Is there a gap in a qutrit chain with the moves 01 ↔ 10, 02 ↔ 11 and 12 ↔ 21?

Each site of an infinite chain has the states |0⟩, |1⟩, |2⟩, and H = Σhᵢ, where hᵢ acts on 2 consecutive sites as P₁ + P₂ + 3P₃, with orthogonal projectors on
P₁: 2|01⟩ − |10⟩
P₂: 2|02⟩ − 3|11⟩
P₃: |12⟩ − |21⟩
Bound Δ, the infimum of the positive spectrum over all finite defects and domain walls between zero-energy states.

Lower bounds on the levels εₘ are rounded down.

The moves conserve the count N(1) + 2N(2). Up to period 3, the repeating patterns on which no term acts are 0 and 2.

On 3 sites, h₁+h₂ splits the strings on which it acts into connected classes:
001 010 100: [[4,−2,0], [−2,5,−2], [0,−2,1]]/5, eigenvalues 0, 3/5, 7/5
002 011 020 101 110: [[20,−30,0,0,0], [−30,97,0,−26,0], [0,0,20,0,−30], [0,−26,0,65,−26], [0,0,−30,−26,58]]/65, characteristic polynomial x(4225x⁴ − 16900x³ + 21749x² − 9698x + 948), eigenvalues 0, 0.134, 0.680, 1.32, 1.87
012 021 102 111: [[299,−195,−52,0], [−195,235,0,−60], [−52,0,66,−60], [0,−60,−60,180]]/130, characteristic polynomial 845x⁴ − 5070x³ + 8279x² − 3814x + 54, eigenvalues 0.0146, 0.764, 1.56, 3.66
022 112 121 202 211: [[8,−12,0,0,0], [−12,57,−39,0,0], [0,−39,78,0,−39], [0,0,0,8,−12], [0,0,−39,−12,57]]/26, characteristic polynomial x(26x² − 65x + 12)(26x² − 143x + 90), eigenvalues 0, (65 − √2977)/52, 0.725, (65 + √2977)/52, 4.78
120 201 210: [[15,0,−15], [0,8,−4], [−15,−4,17]]/10, characteristic polynomial x(10x² − 40x + 27), eigenvalues 0, (20 − √130)/10, (20 + √130)/10
122 212 221: [[3,−3,0], [−3,6,−3], [0,−3,3]]/2, eigenvalues 0, 3/2, 9/2

Lower bounds. Let εₘ be the least nonzero level of m consecutive terms with open ends. Terms more than 1 apart commute, so their products are ≥ 0, and ‖h‖ ≤ 3. Squaring the block and adding its translates, as Knabe did, then gives Δ ≥ (mεₘ − 3)/(m − 1), which no length below makes positive. A semidefinite program also looks for a γ for which H² − γH splits into positive m-term pieces and positive distant products, so Δ ≥ γ.
m | largest matrix | εₘ ≥ | in the class of | unknowns in the program | γ | seconds
2 | 5 | 0.0146 | 012 | 3 | fails (≈ −1.6) | 0.02
3 | 12 | 0.0113 | 0122 | 39 | fails (≈ −0.20) | 0.04
4 | 30 | 0.00909 | 01222 | 333 | fails (≈ −0.078) | 0.2
5 | 76 | 0.00743 | 012222 | – | not run | 0.07
6 | 196 | 0.00619 | 0122222 | – | not run | 0.2

Upper bounds. H maps a finite defect in such patterns only to other shapes and positions of it, and any positive level among these is at least Δ (z is the Bloch phase per step, tried at ±1). A search of hundreds of defects for low levels gave these examples:
- …000 1 000… only hops, in steps of 1. On it 5H = 5 − 2z − 2z⁻¹. At z = 1 this is 1/5.
- …222 1 222… only hops, in steps of 1. On it 2H = 6 − 3z − 3z⁻¹. Its rank is 0 at z = 1 but 1 at z = −1. So a band rises continuously from zero, as about 1.5 times the squared change in wave number.

Hence Δ = 0, and no block of any length could give a positive bound.